A particle in a heptomino

· · A ·
· B C D
E F G ·

A to G are unit squares. Bound the lowest eigenvalue λ of the continuum −∇² in the lettered region, with ψ = 0 on its walls. How much does λ rise when one square is removed?

Bounds, including those on each rise, are rounded outwards (lower ones down, upper ones up). Gaps and rises come from the printed bounds.

Enlarging the region lowers λ, so the enclosing 4×3 box gives λ ≥ π²(1/16 + 1/9) ≥ 1.713. Rounding it into a disc of the same area 7 also lowers it (Faber–Krahn), so λ ≥ 2.4048²π/7 ≥ 2.595. Along a wall-to-wall chord of length ℓ, the kinetic energy is at least π²/ℓ² per unit probability. Summed over the axis-parallel chords through a point, 1/ℓ² is 1/9 + 1/9 = 2/9 in C and G; 1/9 + 1/4 = 13/36 in B and F; 1/9 + 1 = 10/9 in A, D and E. So λ ≥ 2π²/9 ≥ 2.193.

The inscribed 2×2 rectangle BCFG gives λ ≤ π²/2 ≤ 4.935. A better trial state mixes the normalized ground states of four rectangles, each extended by zero: u₁ on BCFG (2×2, level 4.935), u₂ on ACG (1×3, level 10.97), u₃ on BCD (3×1, level 10.97) and u₄ on EFG (3×1, level 10.97). Where they overlap, (∫uᵢuⱼ, ∫∇uᵢ·∇uⱼ) is (0.486, 1.74) for u₁u₂, u₁u₃ and u₁u₄; (0.512, 1.13) for u₂u₃; (0.128, 0.282) for u₂u₄. These are rounded to the safe side, and ψ = 10u₁ + u₂ + u₃ + u₄ has ∫ψ² ≥ 133.44 and ∫|∇ψ|² ≤ 633.634, so λ ≤ 4.749.

Hersch's method gives each shared edge its own number p, and adds p∫ψ² over that edge to the energy on one side and −p∫ψ² on the other, which changes nothing in total. Each square then separates into intervals with these Robin coefficients at their ends (∞ at walls), and λ is at least the lowest square's level. The table gives each interval's two coefficients and its ground state, with rounded constants and coordinates measured within the square, and adds up the exact levels, each rounded down.

square | x ends: ground state | y ends: ground state | level ≥
A | (∞, ∞): sin(πx) | (−2.5, ∞): sinh(2.46(1−y)) | 9.86 − 6.08 = 3.78
B | (∞, −0.4): sin(1.26x) | (−0.1, ∞): sin(1.50(1−y)) | 1.59 + 2.26 = 3.85
C | (0.4, 2.5): sin(1.36(1−x) + 0.50) | (0.5, 2.5): sin(1.40(1−y) + 0.51) | 1.84 + 1.96 = 3.80
D | (−2.5, ∞): sinh(2.46(1−x)) | (∞, ∞): sin(πy) | −6.08 + 9.86 = 3.78
E | (∞, −2.5): sinh(2.46x) | (∞, ∞): sin(πy) | −6.08 + 9.86 = 3.78
F | (2.5, −0.1): sin(1.07x + 0.41) | (∞, 0.1): sin(1.63y) | 1.15 + 2.66 = 3.81
G | (0.1, ∞): sin(1.63(1−x)) | (∞, −0.5): sin(1.17y) | 2.66 + 1.35 = 4.01

Hence λ ≥ 3.78, set by A, D and E. Subdividing tightens this. Each row below uses the optimal p on its grid for the lower bound, and Rayleigh–Ritz with piecewise biquadratic functions for the upper one. Graded parts grow as 1:3:5:… from both ends.

parts per side | numbers p | functions | lower | upper | gap/upper | time
1 | 7 | 15 | 3.85 | 4.29 | 10% | 9 ms
2 equal | 42 | 85 | 3.96 | 4.23 | 6.4% | 20 ms
4 equal | 196 | 393 | 4.07 | 4.21 | 3.3% | 40 ms
8 equal | 840 | 1681 | 4.139 | 4.197 | 1.4% | 0.1 s
8 graded | 840 | 1681 | 4.164 | 4.192 | 0.67% | 0.1 s
16 graded | 3472 | 6945 | 4.1829 | 4.1908 | 0.19% | 0.5 s

The certificate's 3.78 closes 74% of the gap between Faber–Krahn's 2.595 and the upper bound 4.1908.

Removing a square can only raise λ. The same method encloses the new level, here for five of the squares, favouring the well-occupied ones, beside the (uncertified) probability that each held before. Rises are measured from [4.1829, 4.1908].

removed | probability | lower | upper | rise
B | 21% | 7.709 | 7.751 | 83% to 86%
C, which cuts off A and D | 35% | 8.133 | 8.167 | 94% to 96%
D | 1.4% | 4.496 | 4.505 | 7.2% to 7.8%
F, which cuts off E | 21% | 6.594 | 6.635 | 57% to 59%
G | 20% | 7.578 | 7.624 | 80% to 83%